Exactly solvable pieces for the spin-1 Heisenberg model on the triangle-decorated Shastry–Sutherland lattice, J = (−1/2, 1, 1/4, 1, 1)

Spins 1 sit on the infinite Shastry–Sutherland lattice with an extra site joined to both ends of every bond. Its 2D cell has 14 sites (A1 to A4, B1 to B8, C1, C2), and A2(0,1) is A2 shifted by (0,1) cells. Each cell's 30 bonds form five symmetry classes:
class 1, J₁ = −1/2: A1–A2, A1–A2(0,1), A1–A3, A1–A3(−1,0), A2–A4, A2–A4(−1,0), A3–A4, A3–A4(0,1) (original bonds, making a connected net)
class 2, J₂ = 1: A1–B2, A1–B3, A2–B1, A2–B5, A3–B7, A3–B8, A4–B4(1,0), A4–B6 (making three-site paths)
class 3, J₃ = 1/4: A1–B5, A1–B8, A2–B3(0,−1), A2–B4, A3–B2(1,0), A3–B6(0,1), A4–B1, A4–B7 (making three-site paths)
class 4, J₄ = 1: A1–A4(−1,1), A2–A3 (original bonds, making dimers)
class 5, J₅ = 1: A1–C2, A2–C1, A3–C1, A4–C2(1,−1) (making three-site paths)
H = Σ J Sᵢ·Sⱼ counts each bond once, with ħ = 1. Bound the ground-state energy per site, e.

Decimal bounds are rounded outwards (lower ones down, upper ones up). Gaps and percentages come from the printed numbers.

Let cₖ be the mean of ⟨S·S⟩ over class k. The classes have 4/7, 4/7, 4/7, 1/7 and 2/7 bonds per site, so e = −(2/7)c₁ + (4/7)c₂ + (1/7)c₃ + (1/7)c₄ + (2/7)c₅. An operator inequality on a small piece, averaged over its symmetry copies, constrains c₁, c₂, c₃, c₄ and c₅ in any state. Minimizing e under such constraints gives a lower bound. A piece's sites are numbered as listed, and a sum of spins shares its letter with its quantum number.

Single bonds allow −2 ≤ c₁, c₂, c₃, c₄, c₅ ≤ 1, so e ≥ −18/7, with the optimum c = (1, −2, −2, −2, −2).

Stars.
(a) On the four-arm star {A1, B2, B3, C2, A4(−1,1)}, K = S₂+S₃+S₄+S₅ and T = S₁+K give S₁·K = (1/2)T(T+1) − (1/2)K(K+1) − 1, with minimum −5 at (K, T) = (4, 3) (next −4 at (3, 2), then −3 at (2, 1)). Its bonds 1–2, 1–3 (class 2), 1–5 (class 4) and 1–4 (class 5) give 2c₂ + c₄ + c₅ ≥ −5, which the last optimum's −8 violates.
(b) The four-arm star {A1, B2, B3, B5, C2} has the levels of (a). Its bonds 1–2, 1–3 (class 2), 1–4 (class 3) and 1–5 (class 5) give 2c₂ + c₃ + c₅ ≥ −5, which the last optimum's −8 violates.
By c₁ ≤ 1, (a) and (b), e = (2/7)(−c₁) + (1/7)(2c₂ + c₄ + c₅) + (1/7)(2c₂ + c₃ + c₅) ≥ −2/7 − 5/7 − 5/7 = −12/7, now at c = (1, −5/4, −1, −1, −3/2).

Simplices gain nothing, as c = (1, −3/2, −1, −1, −1) has the same energy and satisfies the earlier ones and all 3 inequalities kept for these pieces, which aren't listed here.

Complete multipartite pieces gain nothing, as c = (1, −3/2, −1, −1, −1) still satisfies all 4 inequalities kept for these pieces, which aren't listed here.

Pieces with weighted inner bonds.
(c) On the triangle {A1, A2, A3}, K = S₂+S₃ and T = S₁+K give −2S₁·K + S₂·S₃ = −T(T+1) + (3/2)K(K+1), with minimum −3 at (K, T) = (1, 2) and (2, 3) (next −2 at (0, 1), then 1 at (1, 1)). Its bonds 1–2, 1–3 (class 1) and 2–3 (class 4), counted with their weights, give −4c₁ + c₄ ≥ −3, which the last optimum's −5 violates.
(d) On the 5-site piece {A1, B2, B3, C2, A4(−1,1)}, K = S₄+S₅, L = S₂+S₃+K and T = S₁+L give S₁·L + S₄·S₅ = (1/2)T(T+1) − (1/2)L(L+1) + (1/2)K(K+1) − 3, with minimum −5 at (K, L, T) = (0, 2, 1) and (1, 3, 2) (next −4). Its bonds 1–2, 1–3 (class 2), 1–5 (class 4) and 1–4, 4–5 (class 5) give 2c₂ + c₄ + 2c₅ ≥ −5, which the last optimum's −6 violates.
The new optimum also rests on a piece of an earlier kind.
(e) On the two-arm star {A1, B2, B3}, K = S₂+S₃ and T = S₁+K give S₁·K = (1/2)T(T+1) − (1/2)K(K+1) − 1, with minimum −3 at (K, T) = (2, 1) (next −2 at (1, 0), then −1 at (1, 1) and (2, 2)). Its two bonds of class 2 give 2c₂ ≥ −3, which the last optimum's −3 just meets.
By (e), (b), (c) and (d), e = (1/14)(2c₂) + (1/7)(2c₂ + c₃ + c₅) + (1/14)(−4c₁ + c₄) + (1/14)(2c₂ + c₄ + 2c₅) ≥ −3/14 − 5/7 − 3/14 − 5/14 = −3/2, now at c = (3/4, −3/2, −1, 0, −1).

Trial states give upper bounds.
Put B1, B2, B3, B4, B5, B6, B7, B8, C1 and C2 down and A1, A2, A3 and A4 up in every cell. Then 0 of 8, 8 of 8, 8 of 8, 0 of 2 and 4 of 4 bonds are antiparallel, so c = (1, −1, −1, 1, −1) and e ≤ −8/7 < −1.1428.
On each antiparallel bond of class 2 or 5, with i up and j down, now apply exp(−2iθ SˣᵢSʸⱼ), and write s = sin θ, u = cos θ. These gates commute, and a partner of spin S shortens a site's mean spin by u^(2S). Summing 2S over a site's partners gives m = 6 (A1, A2, A3, A4), 2 (B1, B2, B3, B4, B5, B6, B7, B8) and 4 (C1, C2). With g = uᵐ⁻¹, a gated bond's ⟨S·S⟩ is multiplied by gᵢgⱼ + s(gᵢ + gⱼ), and any other's by u^(2S) for each partner that its ends don't share:
  c₁ = u¹²
  c₂ = −u⁶ − su − su⁵
  c₃ = −u⁸
  c₄ = u⁸
  c₅ = −u⁸ − su³ − su⁵
At s = 0.18, c ≈ (0.8207, −1.2487, −0.8766, 0.8766, −1.2137) and e ≤ −1.2948.
Or isolate the three-arm stars {A1, B2, B3, C2} and {A3, B7, B8, C1} and the two-arm stars {A2, B1, B5} and {A4, B6, B4(1,0)}, repeated in every cell. Rotation-averaged ground states make all other bonds vanish. On {A1, B2, B3, C2}, K = S₂+S₃+S₄ and T = S₁+K give S₁·K = (1/2)T(T+1) − (1/2)K(K+1) − 1, with minimum −4 at (K, T) = (3, 2). On {A2, B1, B5}, the levels are those of (e). So e ≤ (−2 × 4 − 2 × 3)/14 = −1.

Each row keeps the pieces above it, except in the last column. Gaps run from the exact fractions above to the −1.2948 of the gated state, relative to its magnitude.
pieces added | inequalities kept for these pieces (the strongest for each left side) | e ≥ | gap | e ≥ from these and single bonds
single bonds | 10 | −2.5715 | 99% | −2.5715
stars | 78 | −1.7143 | 32% | −1.7143
simplices | 3 | −1.7143 | 32% | −2.1429
complete multipartite pieces | 4 | −1.7143 | 32% | −2.5715
pieces with weighted inner bonds | 522 | −1.5000 | 16% | −1.6191
The last column also rests on:
  c₄ + 2c₅ ≥ −3, from equal weights on the triangle {A1, C2, A4(−1,1)}
  c₁ + 3c₂ + c₃ ≥ −5, from weights 1 (1–2, 1–3, 1–4, 1–5, 4–5) on the 5-site piece {A1, B2, B3, A2, B5}
  2c₂ + 2c₃ + c₄ + 2c₅ ≥ −7, from weights 1 (1–2, 1–3, 1–4, 1–5, 1–6, 1–7, 6–7) on the 7-site piece {A1, B2, B3, B5, B8, C2, A4(−1,1)}
  for simplices, e = (2/7)(−c₁) + (4/7)c₂ + (1/7)c₃ + (1/7)(c₄ + 2c₅) ≥ −2/7 − 8/7 − 2/7 − 3/7 = −15/7
  for pieces with weighted inner bonds, e = (8/21)(−c₁) + (5/42)(2c₂ + c₄ + 2c₅) + (2/21)(c₁ + 3c₂ + c₃) + (1/42)(2c₂ + 2c₃ + c₄ + 2c₅) ≥ −8/21 − 25/42 − 10/21 − 1/6 = −34/21
Of the inequalities kept in all rows together, 599 aren't printed above, as no bound in the table needs them.

So −1.5000 ≤ e ≤ −1.2948. The gated state leaves slack 0.5026 in (e), 0.4123 in (b), 0.5938 in (c) and 0.9518 in (d). Multiplied by 1/14, 1/7, 1/14 and 1/14, that is 17%, 29%, 21% and 33% of the gap of 0.2052. With e ≤ −1.2948, single bonds and the lettered inequalities force c₁ ≥ −0.469; −1.500 ≤ c₂ ≤ −0.354; c₃ ≤ 0.937; c₅ ≤ 0.719.

Varying J₄ alone also uses:
  2c₂ + c₅ ≥ −4, from equal weights on the three-arm star {A1, B2, B3, C2}
  2c₂ + 2c₃ ≥ −5, from equal weights on the four-arm star {A1, B2, B3, B5, B8}
  −2c₁ + c₄ ≥ −2, from weights 1 (2–3) and −1 (1–2, 1–3) on the triangle {A1, A2, A3}
  4c₂ + 2c₄ + 3c₅ ≥ −9, from weights 2 (1–2, 1–3, 1–4, 1–5) and 1 (4–5) on the 5-site piece {A1, B2, B3, C2, A4(−1,1)}
The bound is then a broken line:
J₄ | optimal c | e ≥
0 to 1/2 | (1, −3/2, −1, 1, −1) | −11/7 + (1/7)J₄
1/2 to 11/6 | (3/4, −3/2, −1, 0, −1) | −3/2
11/6 to 2 | (1/2, −3/2, −1, −1, −1/3) | −26/21 − (1/7)J₄